Casimir inequalities for a spin-(½, ½, ½, 1, 1) Heisenberg branched chain with five sites and two pendant spins per cell

Each cell n ∈ ℤ has spins aₙ, bₙ, cₙ, dₙ and fₙ of lengths ½, ½, ½, 1 and 1 (ħ = 1), and

H = Σₙ [aₙ·bₙ + bₙ·cₙ + bₙ·dₙ + fₙ·bₙ₊₁ + dₙ·fₙ].

Bound the ground-state energy per cell, e, in exact rationals by adding angular momenta.

Bounds and percentage ranges are rounded outwards (lower ends down, upper ends up), but a fraction's decimal after ≈ is rounded to the nearest. The gap and percentages come from the printed bounds.

Averaged over n, let x = ⟨aₙ·bₙ + bₙ·cₙ⟩/2, y = ⟨bₙ·dₙ + fₙ·bₙ₊₁⟩/2 and z = ⟨dₙ·fₙ⟩, so that e = 2x + 2y + z. A block here is two groups of spins, with one coupling inside each and one between them. The pairs in a group of total length A add up to [A(A + 1) − Σs(s + 1)]/2, and groups of lengths A ≥ B have a scalar product in [−B(A + 1), AB]. A block's lowest level, averaged over its images under the lattice's symmetries, is a linear inequality on the means, and a linear program combines these.

Single bonds give x ≥ −3/4, y ≥ −1 and z ≥ −2, so e ≥ −3/2 − 2 − 2 = −11/2 = −5.5.

Blocks of three spins:
- b₁·(a₁ + c₁) ≥ −½×(1 + 1), so x ≥ −1/2 (the last optimum had −3/4).
- b₂·(f₁ + d₂) ≥ −½×(2 + 1), so y ≥ −3/4 (was −1).
- d₁·(b₁ + f₁) ≥ −1×(3/2 + 1), so y + z ≥ −5/2 (was −3).
Then e = 2x + y + (y + z) ≥ −1 − 3/4 − 5/2 = −17/4 = −4.25. An optimal point is x = −1/2, y = −3/4, z = −7/4.

Blocks of four spins:
- b₁·(a₁ + c₁ + d₁) ≥ −½×(2 + 1), so 2x + y ≥ −3/2 (was −7/4).
Then e = (2x + y) + (y + z) ≥ −3/2 − 5/2 = −4. An optimal point is x = −5/12, y = −2/3, z = −11/6. Such blocks of five or six gain nothing in x, y and z alone.

All two-group blocks of up to six among seven consecutive spins (ordered a₁, b₁, c₁, d₁, f₁, a₂, …), with 15 unknowns, stay at −4.

From above, take products of blocks in which two groups at full length are coupled to their least total spin. The projection theorem gives the moments, and a bond between blocks has their product. Periods of 1 and 2 cells were searched.
- Single spins, repeated every two cells: point a₁, c₁, d₁, b₂, f₂ up and b₁, f₁, a₂, c₂, d₂ down. Then x = −1/4, y = −1/2 and z = −1, so e ≤ −5/2 = −2.5.
- Pairs, repeated every cell: couple b₁ with c₁ to a singlet, so that ⟨b₁·c₁⟩ = −3/4; couple d₁ with f₁ to a singlet, so that ⟨d₁·f₁⟩ = −2; point a₁ up. Then x = (0 − 3/4)/2 = −3/8, y = 0 and z = −2, so e ≤ −11/4 = −2.75.
- Up to five spins, repeated every two cells: couple f₁ + a₂ + c₂ (spin 2) with d₁ + b₂ (spin 3/2) to total spin ½, pointing down, so that, for example, ⟨d₁·f₁⟩ = −3/2, ⟨f₁·b₂⟩ = −3/4, ⟨a₂·b₂⟩ = −3/8, ⟨fᶻ₁⟩ = −1/2, ⟨aᶻ₂⟩ = −1/4, ⟨dᶻ₁⟩ = 1/3 and ⟨bᶻ₂⟩ = 1/6; likewise f₂ + a₃ + c₃ with d₂ + b₃, pointing up. Then x = −3/8, y = (−2×1/18 − 2×3/4)/4 = −29/72 and z = −3/2, so e ≤ −55/18 ≈ −3.0556.

Numerically, locally translation-invariant density matrices on 9 spins certify e ≥ −3.593 (0.9 s for the best cluster tried), and a matrix-product state of bond dimension 32 certifies e ≤ −3.547 (2 s). The gap between the rational bounds −4 and −55/18 is 0.944, about 27% of |e| ≈ 3.547. By the numerical bounds, the rational lower bound's own error is 43 to 48% of that gap.

The matrix-product state has x = −0.387, y = −0.509 and z = −1.755 (uncertified). Its excess over −4 is the sum of each inequality's slack times its multiplier:

inequality | slack | multiplier | product
2x + y ≥ −3/2 | 0.217 | 1 | 0.217
y + z ≥ −5/2 | 0.236 | 1 | 0.236

These products, from the rounded means, add up to 0.453.